Boundary terms in a cluster bound for the extended Hubbard model of poly(2,5-pyrrolylene methine)

An infinite chain of C5H4N units is modelled by one π orbital on each of the sites A, B, C, D, F (carbon); E (NH). Each cell's bonds, with the far end's cell offset in brackets, are of four types:
  α: A–B, C–D, with t = 2.6
  β: B–C, with t = 2.2
  γ: D–F, F–A(1), with t = 2.2
  δ: A–E, D–E, with t = 2.1
Coordination numbers are 3 for A and D, and 2 for B, C, E and F.

  H = Σ_bonds [−t T_ij + V q_i q_j] + Σ_sites [(U/2) q_i² + ε q_i],

with T_ij = Σ_σ (c†_iσ c_jσ + h.c.) and q_i = n_i − Z_i. Here V = 1.5 and U = 6; ε = 0, Z = 1 on A, B, C, D and F; ε = −1, Z = 2 on E. Energies are in eV. There are n = 7/6 electrons per site, or 7 per cell, and e is the ground-state energy per site.

Take the cluster B0 C0 D0 E0 F0, with sites numbered 1 to 5 in that order. Sites are named by position, so B1 is site B of cell 1. Which equalities between the means of equivalent operators raise its lower bound on e most, starting from equal weights?

Bounds are rounded outwards (lower ones down, upper ones up). Gaps and percentages come from the printed numbers.

Averaging a ground state over the lattice's symmetries keeps its energy and gives equivalent terms equal means. The equivalent sites are A ~ D and B ~ C. So if a cluster operator h has the same total coefficient, for each type of term, as one cell of H − μ Σ q_i, then 6e = ⟨h⟩, which is at least the lowest level λ of h over all sectors of particle number and Sᶻ. Each bound has its own best μ, and a cluster's means refer to a mixture of the lowest states of h with the right density. The cluster has the bonds α 23, β 12, γ 35, δ 34. Equal weights give
  h = −5.2 T_23 − 2.2 T_12 − 4.4 T_35 − 4.2 T_34 + 6 q_3² + 3(q_1² + q_2² + q_4² + q_5²) + 3(q_2 q_3 + q_3 q_4 + q_3 q_5) + 1.5 q_1 q_2 − q_4 − μ[(q_1 + q_2 + q_4 + q_5) + 2 q_3],
and e ≥ −2.3010 at μ ≈ 0.15. The largest sector has 100 states. Some of the means that should agree are (uncertified)
  q_1² 0.255, q_2² 0.379.

Upper bounds come from trial states. Uncorrelated sites, filled at random so as to minimize just the on-site terms, have energy 0. A Hartree–Fock state in a doubled cell (local spins up to 0.26, hardly any net spin) gives e ≤ −1.8029. Matrix-product states of bond dimension 16, 40 and 100 give e ≤ −1.8917, −1.9148 and −1.9187. A gap is the distance from a lower bound to −1.9187, relative to the energy 1.9187 gained over the uncorrelated sites.

If operators O₁ and O₂ are equivalent in the lattice, a multiple of O₁ − O₂ may be added to h, and the best one forces ⟨O₁⟩ = ⟨O₂⟩. We write X_ij = Σ_σ (c†_iσ c_jσ + h.c.)(n_i,−σ − ½) and Y_ij = Σ_σ (c†_iσ c_jσ + h.c.)(n_i,−σ − n_j,−σ)². For the five types of operator whose means disagree most, among simple ones on up to three orbitals, imposing just the most violated relation gives
  T_14 − T_24, with mean 0.171: e ≥ −2.2981;
  Y_14 − Y_24, with mean 0.135: e ≥ −2.2931;
  q_2² − q_1², with mean 0.124: e ≥ −2.2694;
  X_41 − X_42, with mean 0.069: e ≥ −2.2989;
  q_2 T_14 − q_1 T_24, with mean 0.067: e ≥ −2.2977.
Each step below makes such trials and keeps the best, reoptimizing all coefficients. An arrow is a translation, and ~ another symmetry.
step | O₁ | O₂ | their sites | ⟨O₁⟩, ⟨O₂⟩ before | both after | lower bound | its rise as a share of the starting gap
1 | q_2² | q_1² | C0 ~ B0 | 0.379, 0.255 | 0.363 | −2.2694 | 8.3%
2 | Y_14 | Y_24 | B0 E0 ~ C0 E0 | −0.061, −0.140 | −0.101 | −2.2670 | 0.6%
3 | X_42 | X_41 | E0 C0 ~ E0 B0 | −0.078, −0.110 | −0.093 | −2.2655 | 0.4%
4 | q_1 q_4² | q_2 q_4² | B0 E0 ~ C0 E0 | 0.018, 0.004 | 0.010 | −2.2649 | 0.2%
5 | q_2 | q_1 | C0 ~ B0 | 0.024, −0.009 | 0.011 | −2.2646 | 0.1%
6 | q_1 T_24 | q_2 T_14 | B0 C0 E0 ~ C0 B0 E0 | 0.055, 0.048 | 0.050 | −2.2645 | 0.03%
7 | T_14 | T_24 | B0 E0 ~ C0 E0 | −0.199, −0.202 | −0.200 | −2.2644 | 0.03%

At step 2 the largest mismatch, 0.098 between T_14 and T_24, would have gained 0.0009, against 0.0024 for the one kept. Steps 2, 3, 4, 6 and 7 bring in operators that h did not contain. Rounded to three decimals, the final certificate, at μ = 0.242, adds to h
  3.049(q_2² − q_1²) + 0.602(Y_14 − Y_24) + 0.431(X_42 − X_41) + 1.198(q_1 q_4² − q_2 q_4²) + 0.071(q_2 − q_1) + 0.47(q_1 T_24 − q_2 T_14) + 0.25(T_14 − T_24).
With 0, 1, 2, … electrons the lowest levels are about 44.19, 19.63, 0.96, −5.74, −9.72, −12.47, −13.586, −12.20, −8.85, 3.37, 21.29. The proved minimum gives e ≥ −13.5861/6 ≥ −2.2644.

Optimizing the weights of H's terms imposes 2 relations and gives −2.2691. Whole families, with S_i the spin at i, P_ij = c†_i↑ c†_i↓ c_j↓ c_j↑ + h.c., S_ij = ½ c†_i σ c_j + h.c. (σ being the Pauli matrices) and R_kij = c†_k↑ c†_k↓ (c_i↓ c_j↑ + c_j↓ c_i↑) + h.c., add to that:
family | more relations | lower bound | share of that gap closed
+ X_ij | 3 | −2.2663 | 0.8%
+ Y_ij | 1 | −2.2669 | 0.6%
+ S_i·S_j | 1 | −2.2670 | 0.6%
+ S_k·S_ij | 1 | −2.2677 | 0.4%
+ q_i q_j² | 3 | −2.2678 | 0.4%
+ q_i q_j | 1 | −2.2681 | 0.3%
+ T_ij | 1 | −2.2682 | 0.3%
+ P_ij | 1 | −2.2682 | 0.3%
+ q_i² q_j² | 1 | −2.2683 | 0.2%
+ q_k T_ij | 1 | −2.2683 | 0.2%
+ R_kij | 1 | −2.2686 | 0.1%
+ q_k² T_ij | 1 | −2.2689 | 0.1%
+ the families on up to two orbitals together | 12 | −2.2641 | 1.4%
+ the families on up to three orbitals together | 18 | −2.2639 | 1.5%
The first eight families' largest mismatches at the optimized weights are X_41 −0.075 against X_42 −0.110; Y_14 −0.064 against Y_24 −0.139; S_1·S_4 0.006 against S_2·S_4 −0.009; S_2·S_14 0.100 against S_1·S_24 0.053; q_1 q_4² 0.022 against q_2 q_4² 0.006; q_2 q_4 −0.006 against q_1 q_4 −0.020; T_14 −0.154 against T_24 −0.253; P_24 0.003 against P_14 −0.007.
The families q_k S_i·S_j and q_k² S_i·S_j, with two relations in all, gain next to nothing alone and have no row. The last row took 0.3 s from a warm start, and the seven chosen relations reach 99% of its gain over their starting point.

The gap 0.3452 of the best bound splits among the terms of H by the difference of their uncertified means:
term | coefficient per site | mean in the bound | in the best trial state | part of the gap
q_i² on A and D | 1 | 0.415 | 0.389 | −0.026
q_i² on B and C | 1 | 0.363 | 0.365 | 0.002
q_i² on E | 0.5 | 0.151 | 0.204 | 0.027
q_i on E | −1/6 | −0.145 | −0.193 | 0.008
q_i² on F | 0.5 | 0.389 | 0.314 | −0.038
T_ij on α bonds | −13/15 | 1.030 | 1.263 | −0.202
q_i q_j on α bonds | 0.5 | −0.132 | −0.173 | −0.021
T_ij on β bonds | −11/30 | 1.584 | 1.155 | 0.157
q_i q_j on β bonds | 0.25 | −0.245 | −0.147 | 0.025
T_ij on γ bonds | −11/15 | 1.474 | 1.040 | 0.318
q_i q_j on γ bonds | 0.5 | −0.228 | −0.125 | 0.052
T_ij on δ bonds | −0.7 | 0.725 | 0.661 | 0.045
q_i q_j on δ bonds | 0.5 | −0.067 | −0.070 | −0.002

Result: −2.2639 ≤ e ≤ −1.9187 eV, a gap of 18%. The lower bound comes from adding the families on up to three orbitals together, by a separate certificate that is not shown. The best mean-field energy found, −1.8029, is too high by 0.1158 to 0.4610.